Magnetization steps of spins 3/2 on a triangulated polyhedron with 12 vertices

All 12 sites have spin s = 3/2. H = Σ J Sᵢ·Sⱼ over 30 bonds:
J = 1 on the path 1–2–…–12, 1–4, 1–5, 1–11, 2–4, 2–11, 2–12, 3–6, 3–12, 4–6, 5–8, 5–9, 5–11, 6–8, 6–12, 7–10, 7–12, 8–10, 9–11, 10–12
Bound the lowest energy E(S) of each total spin. With M the total Sᶻ, which M are provably the ground state's in H − hM?

Bounds on E(S) are rounded outwards (lower ones down, upper ones up). Gaps, steps and percentages come from the printed numbers.

The polarized state has E(18) = 30×2.25 = 67.5. A magnon Σ uᵢS⁻ᵢ lowers this by ε if εuᵢ = Σⱼ J sⱼ(uᵢ − uⱼ). Here Σⱼ J sⱼ is 6 on {1,3,7,9}, 7.5 on {2,4,8,10} and 9 on {5,6,11,12}, which leads to ε(ε − 3)(ε − 6)²(ε − 9)⁴(ε − 12)²(ε² − 15ε + 45) = 0. The largest ε is 12 (2-fold). With each spin split into 2s spins 1/2, magnons are bosons whose hard cores and SᶻSᶻ repulsion (J > 0) only raise the energy, so E(18 − k) ≥ 67.5 − 12k, and ε is the saturation field. A mode with this ε has u = 1 on {5,12} and −1 on {6,11}, and 0 elsewhere.

For S = 6, split H − 3M into solvable pieces and their symmetry images, whose minima add up to a lower bound. S(A) sums the spins on the sites A. M′ is a piece's own M:
  0.25 S(1,2,4)² − 0.75M′ is least at spin 1/2: 0.25×0.75 − 0.75×(1/2) = −0.1875; likewise S(2,3,4)², S(7,8,10)² and S(8,9,10)²
  0.25 S(1,2,11)² − 0.75M′ is least at spin 1/2: 0.25×0.75 − 0.75×(1/2) = −0.1875 [8 images]
  0.25 S(1,5,11)² − 0.75M′ is least at spin 1/2: 0.25×0.75 − 0.75×(1/2) = −0.1875; likewise S(3,6,12)², S(5,9,11)² and S(6,7,12)²
  0.25 S(2,11,12)² is least at spin 1/2: 0.25×0.75 = 0.1875; likewise S(4,5,6)², S(5,6,8)² and S(10,11,12)²
Bonds in several pieces get their full J: 2×0.5 = 1 on 1–2, 1–5, 2–4, 2–11, 5–6, 5–11 (and bonds equivalent by symmetry). The pieces' fields total 4×0.75 = 3 on every site. Subtract the squares' s(s+1) terms, 56.25. The sum is −4×0.1875 − 8×0.1875 − 4×0.1875 + 4×0.1875 − 56.25 = −58.5, so at M = S, E(S) ≥ −58.5 + 3S.

A moment bound minimizes ⟨H⟩ requiring only ⟨O†O⟩ ≥ 0 for spin polynomials O of a given degree, and that S² acts as S(S+1) in the moments used. From degree 2 it also uses two facts about a sector's lowest state: ⟨[H, Sᵢ·Sⱼ×Sₖ]⟩ = 0, and ⟨[O, [H, O]]⟩ ≥ 0 for O = Σ c Sᵢ·Sⱼ. At S = 6 the sizes are 15 (<0.1 s) and 348 (0.7 s) moments. Certified bounds on E(S), with the pieces retuned for each S:
S | multiplets | magnons ≥ | pieces ≥ | degree 1 ≥ | degree 2 ≥ | trial ≤
17 | 11 | 55.50 | 54.28 | 35.87 | 55.20 | 55.50
16 | 66 | 43.50 | 41.06 | 25.06 | 43.73 | 44.05
15 | 286 | 31.50 | 29.28 | 14.99 | 33.02 | 33.45
14 | 989 | 19.50 | 17.90 | 5.68 | 23.07 | 23.54
13 | 2871 | 7.50 | 8.25 | −2.88 | 13.86 | 14.37
12 | 7216 | −4.50 | −1.00 | −10.69 | 5.42 | 5.95
11 | 16,016 | −16.50 | −9.50 | −17.75 | −2.27 | −1.72
10 | 31,812 | −28.50 | −17.50 | −24.07 | −9.21 | −8.64
9 | 57,068 | −40.50 | −24.00 | −29.63 | −15.40 | −14.82
8 | 93,016 | −52.50 | −30.50 | −34.44 | −20.84 | −20.25
7 | 138,216 | −64.50 | −35.50 | −38.50 | −25.54 | −24.95
6 | 187,396 | −76.50 | −40.50 | −41.88 | −29.49 | −29.00
5 | 231,308 | −88.50 | −43.50 | −44.61 | −32.64 | −31.71
4 | 258,192 | −100.50 | −46.50 | −46.72 | −35.03 | −34.06
3 | 256,816 | −112.50 | −49.50 | −48.25 | −36.76 | −35.60
2 | 220,286 | −124.50 | −52.50 | −49.24 | −37.88 | −36.65
1 | 149,226 | −136.50 | −52.50 | −49.76 | −38.46 | −37.23
0 | 52,844 | −148.50 | −52.50 | −49.93 | −38.57 | −37.54

Relative to the spectrum's width, about 67.5 + 37.54 = 105.04, the worst gaps to the trial energies are 106% for magnons (at S = 0), 15% for pieces (at S = 2), 19% for degree 1 (at S = 17) and 1.2% for degree 2 (at S = 1).

M = S is lowest wherever its trial energy − hS is below the lower bound − hS′ of every other spin S′. That proves these steps below saturation:
  M = 16 between h = 44.05 − 33.02 = 11.03 and 55.5 − 44.05 = 11.45
  M = 17 between h = 55.5 − 43.73 = 11.77 and 67.5 − 55.5 = 12
The widest of these, at 8/9 of the full M, spans 3.5% of the saturation field. The table leaves M = 0, 1, 2, 3, 4, 5, 6, 7, 8, 9, 10, 11, 12, 13, 14 and 15 undecided.